Nine quantum particles joined as a 6-clique with a tail of three: bounds from springs

Nine distinguishable particles of mass 1 move in the three-dimensional continuum at zero total momentum. They are bonded along 12, 13, 14, 15, 16, 23, 24, 25, 26, 34, 35, 36, 45, 46, 56, 67, 78, 89, and H = Σpᵢ²/2mᵢ + Σ_bonds v(r), with ħ = 1. Bound the ground-state energy E for v = −1/r and v = r⁶.

Bounds are rounded outwards (lower ones down, upper ones up), and the constants in their formulas in the safe direction. Percentages come from the printed numbers.

If the kinetic energy is at least Σap², with each p conjugate to its bond, then E is at least the sum of the lowest levels e(a) of ap² + v. The naive split divides each particle's 1/2m equally among its bonds. Any springs kr²/2 on the bonds give a split that wastes nothing: if their ground state has ⟨r²⟩ = (3/2)D on a bond, then a = kD²/2 and p = Σₗ⟨rₗ·r⟩pₗ/⟨r²⟩ (optimized Hall–Post). In the tables D, a and e are rounded down in turn, and sums count each bond of a row. For k = 1 the normal modes' z = ω² solve (z − 6)⁴(z⁴ − 12z³ + 41z² − 44z + 9) = 0, and are 0.265, 1.52, 3.18, 6, 6, 6, 6, 7.04, so Σω = ΣD ≈ 15.98.
bonds | naive a | D | a
12, 13, 14, 15, 23, 24, 25, 34, 35, 45 | 1/10 + 1/10 = 1/5 | 0.81649 | 0.33332
16, 26, 36, 46, 56 | 1/10 + 1/12 = 11/60 | 0.79911 | 0.31928
67 | 1/12 + 1/4 = 1/3 | 1.17944 | 0.69553
78 | 1/4 + 1/4 = 1/2 | 1.28393 | 0.82423
89 | 1/4 + 1/2 = 3/4 | 1.35685 | 0.92052

For v = −1/r, scaling gives e(a) = −0.25/a. The best springs obey k ∝ 1/D^(3/2), solved by iteration (0.1 s) and rounded.
bond | naive e | e at k = 1 | tuned k | D | a | e
12 (×10) | −1.250 | −0.7501 | 0.99 | 0.8199 | 0.3327 | −0.7515
16 (×5) | −1.364 | −0.7831 | 1 | 0.8140 | 0.3312 | −0.7549
67 | −0.750 | −0.3595 | 0.15 | 2.8783 | 0.6213 | −0.4024
78 | −0.500 | −0.3034 | 0.074 | 4.6144 | 0.7878 | −0.3174
89 | −0.334 | −0.2716 | 0.051 | 5.9313 | 0.8970 | −0.2788
Summing over bonds gives E ≥ −20.904 (naive), −12.3510 (k = 1) and −12.2881 (tuned k). Parabolas α + 0.301 kr²/2 that touch v lie above it, so envelope theory gives Σα + (3/2)Σω ≤ −16.374 + 19.896 × √0.301, and E ≤ −5.458. A Gaussian with variances sD has ⟨H⟩ ≤ 4.9738/s − 14.402/√s, so E ≤ −10.425 at s = 0.477. Write it as exp(−ρ²/4s). Any function of this hyperradius ρ sees at most −0.82897∇² − 68.323/ρ in 24 dimensions, the operator that reproduces those terms, so E ≤ −10.644.
Thus −12.2881 ≤ E ≤ −10.644. Relative to the best upper bound, the three splits fall short by 96%, 16% and 15%, and the envelope misses by 49%. Tuning the springs closes 4% of the gap left at k = 1.

For v = r⁶, scaling gives e(a) ≥ 4.33859 a^(3/4). The best springs obey k ∝ D², solved by iteration (0.1 s) and rounded.
bond | naive e | e at k = 1 | tuned k | D | a | e
12 (×10) | 1.297 | 1.9032 | 0.6 | 1.05703 | 0.33519 | 1.9112
16 (×5) | 1.215 | 1.8427 | 0.58 | 1.03550 | 0.31095 | 1.8066
67 | 1.903 | 3.3043 | 0.88 | 1.27947 | 0.72029 | 3.3921
78 | 2.579 | 3.7530 | 0.95 | 1.32079 | 0.82863 | 3.7680
89 | 3.496 | 4.0773 | 1 | 1.35900 | 0.92344 | 4.0870
Summing over bonds gives E ≥ 27.023 (naive), 39.3801 (k = 1) and 39.3921 (tuned k). Parabolas α + 5 kr²/2 that touch v lie below it, so envelope theory gives Σα + (3/2)Σω ≥ −14.618 + 19.627 × √5, and E ≥ 29.269. A Gaussian with variances sD has ⟨H⟩ ≤ 4.9069/s + 2548.5 s³, so E ≤ 41.106 at s = 0.159. Functions of its hyperradius see at most −0.81782∇² + 0.14587 ρ⁶ in 24 dimensions, so E ≤ 40.718.
Thus 39.3921 ≤ E ≤ 40.718. Relative to the best upper bound, the three splits fall short by 34%, 3.3% and 3.3%, and the envelope misses by 28%. Tuning the springs closes under 1% of the gap left at k = 1.